Delsarte–Yudin and Cohn–Woo three-point bounds for 8 particles on the sphere S² with the Riesz repulsion 1/r²

N = 8 classical particles lie on the unit sphere in ℝ³, and r is the chord between two. The energy E sums 1/r² over all 28 pairs, and E₀ is its minimum.

Bounds are rounded outwards (lower ones down, upper ones up) after allowing for numerical error, which can move even a round value. The percentages that pairs and triples leave or close come from the printed bounds.

With t = x·y = 1 − r²/2, a pair has f(t) = 1/(2 − 2t). The zonal polynomials of S² are P₁ = t, P₂ = (3t² − 1)/2, P₃ = (5t³ − 3t)/2, P₄ = (35t⁴ − 30t² + 3)/8, … By the addition theorem, each structure factor S_k = 1 + (1/4) Σ_pairs P_k(t) is a sum of squares. For h = Σ c_k P_k,
E = 32 c₀ − 4 h(1) + Σ_pairs (f − h) + 4 Σ_(k≥1) c_k S_k,
so E₀ ≥ 32 c₀ − 4 h(1) if h ≤ f and c₁, c₂, … ≥ 0.

Where should h touch f? The uniform moments are ⟨t^j⟩ = 0, 1/3, 0, 1/5, … If S₁ to S_m vanished, a particle's 7 partners would have Σ t^j = 8⟨t^j⟩ − 1 = −1, 5/3, −1, 3/5, … up to j = m. Rule m, the Gauss or Radau quadrature for these sums, puts w partners at each root t of a polynomial. As f's derivatives are nonnegative, its Hermite interpolant there is an h ≤ f. Each has c_k ≥ 0, and proves E₀ ≥ 4 Σ w f. The last column is the rule's own 1 + Σ w P_(m+1)(t), which no real configuration can make negative. All entries are calculated from the unrounded t and w.
m | polynomial | t (w) | f(t) | lower bound | S_(m+1)
1 | 7t + 1 | −1/7 (7) | 0.4375 | 12.24 | −2.3
2 | (t + 1)(9t − 1) | −1 (1.6), 1/9 (5.4) | 0.2500, 0.5625 | 13.749 | −1.5
3 | 6t² + 3t − 1 | −0.729 (2.72), 0.229 (4.28) | 0.2892, 0.6483 | 14.2499 | 0.78
At m = 4, the rule has a root outside (−1, 1). Rule 3 has S₅ = 3.5, S₆ = 0.32, S₇ = −0.38, S₈ = 1.2, S₉ = 1.1. Imposing S_k ≥ 0 up to k = 16 gives 14.2707.

For an explicit h of degree 3, round the nodes to −0.7, −0.7, 0.2, 0.2 (doubled where h is tangent). Calculated unrounded and shown to 5 decimals, f's divided differences are
order 0: 0.29412, 0.29412, 0.625, 0.625
order 1: 0.17301, 0.36765, 0.78125
order 2: 0.21626, 0.45956
order 3: 0.27033
h = 0.29412 + 0.17301(t + 0.7) + 0.21626(t + 0.7)² + 0.27033(t + 0.7)²(t − 0.2)
= 0.4947 + 0.53255t + 0.54066t² + 0.27033t³
= 0.67492 + 0.69474 P₁ + 0.36044 P₂ + 0.10813 P₃.
Here f − h = (t + 0.7)²(t − 0.2)² f⁽⁴⁾(ξ)/24 ≥ 0, h(1) = 1.8382 and E₀ ≥ 14.244.

Could real particles follow rule 3? Call its shells A, B. The polynomials ℓ_a = Σ ℓ_ak P_k that are 1 on shell a and 0 on the others are 0.2389 − 1.0445 P₁, 0.7611 + 1.0445 P₁. Sums of their products would be uniform averages, so a pair in shell c, at t, would carry 8 Σ ℓ_ak ℓ_bk P_k(t)/n_k − ℓ_a(1)δ_bc − ℓ_b(1)δ_ac triangles with the other sides a and b, where n_k = 1, 3 counts harmonics. The table uses the unrounded t and ℓ.
ab on c | Gram determinant | count
AA on A | −1.367 | −0.052
AB on A | 0.129 | 1.769
BB on A | 0.288 | 2.514
AA on B | 0.129 | 1.122
AB on B | 0.288 | 1.595
BB on B | 0.867 | 1.689
The count is negative for AA on A. About one particle, each of its B partners would see others at azimuthal cosines −0.824 (×1.595), 0.186 (×1.689), so (from the unrounded values) their structure factors on S¹ would start 0, 0, 0.47, 1.05, 3.94, −1.15, first negative at k = 6.

For three distinct particles x, y, z let u = x·y, v = x·z, p = y·z − uv and q = (1 − u²)(1 − v²). The zonal polynomials of the azimuths about x become Q₀ = 1, Q₁ = p, Q₂ = 2p² − q, Q₃ = 4p³ − 3pq, Q₄ = 8p⁴ − 8p²q + q², Q₅ = 16p⁵ − 20p³q + 5pq², … Averaged over triples, M_k[i, j] = 6⟨u^i v^j Q_k⟩ + ⟨u^(i+j) (1 − u²)^k⟩ is positive semidefinite, by the same addition theorem, and the Gram determinant requires q ≥ p². A semidefinite program adds this up to total degree D, and interval arithmetic verifies its bound.
D | moments | nearest shells t (w) with w > 0.06, uncertified | lower bound | seconds
6 | 22 | −0.79 (1.8), −0.59 (0.9), −0.09 (0.4), 0.25 (3.9) | 14.2793 | 0.1
8 | 40 | −0.75 (2.4), −0.41 (0.3), −0.03 (0.4), 0.24 (3.6), 0.36 (0.2) | 14.3092 | 0.4
10 | 66 | −0.78 (2.1), −0.48 (0.6), −0.08 (0.7), 0.25 (3.5), 0.42 (0.2) | 14.33214 | 0.8
12 | 101 | −0.8 (2), −0.38 (1), 0.18 (2), 0.31 (2) | 14.3367909 | 5.4

The best of 1000 numerical descents has, numerically, the point group D4d and the same distances around every particle. Its pairs lie at t = −0.798 (×8), −0.381 (×4), 0.179 (×8), 0.310 (×8), where f = 0.2781, 0.3621, 0.6088, 0.7241 (at the unrounded t). Its verified energy gives 14.3367909 ≤ E₀ ≤ 14.3367911. Pairs alone leave 0.46% of the upper bound. Triples close 13.0% of that at D = 6, 58.3% at D = 8, 93.0% at D = 10 and over 99.9% at D = 12, leaving under 10⁻⁵%.

At D = 10 the gain over pairs (uncertified) falls to 85% without q ≥ p², 92% without M₀, 38% without M₁, 37% without M₂ and 67% without M₄. It stays above 95% without any one of M₃ and M₅. At D = 12, no pair's slack can exceed the gap, so interval bounds on it show that a ground state has every r in [1.172, 1.178], [1.277, 1.286], [1.658, 1.666] or [1.895, 1.898].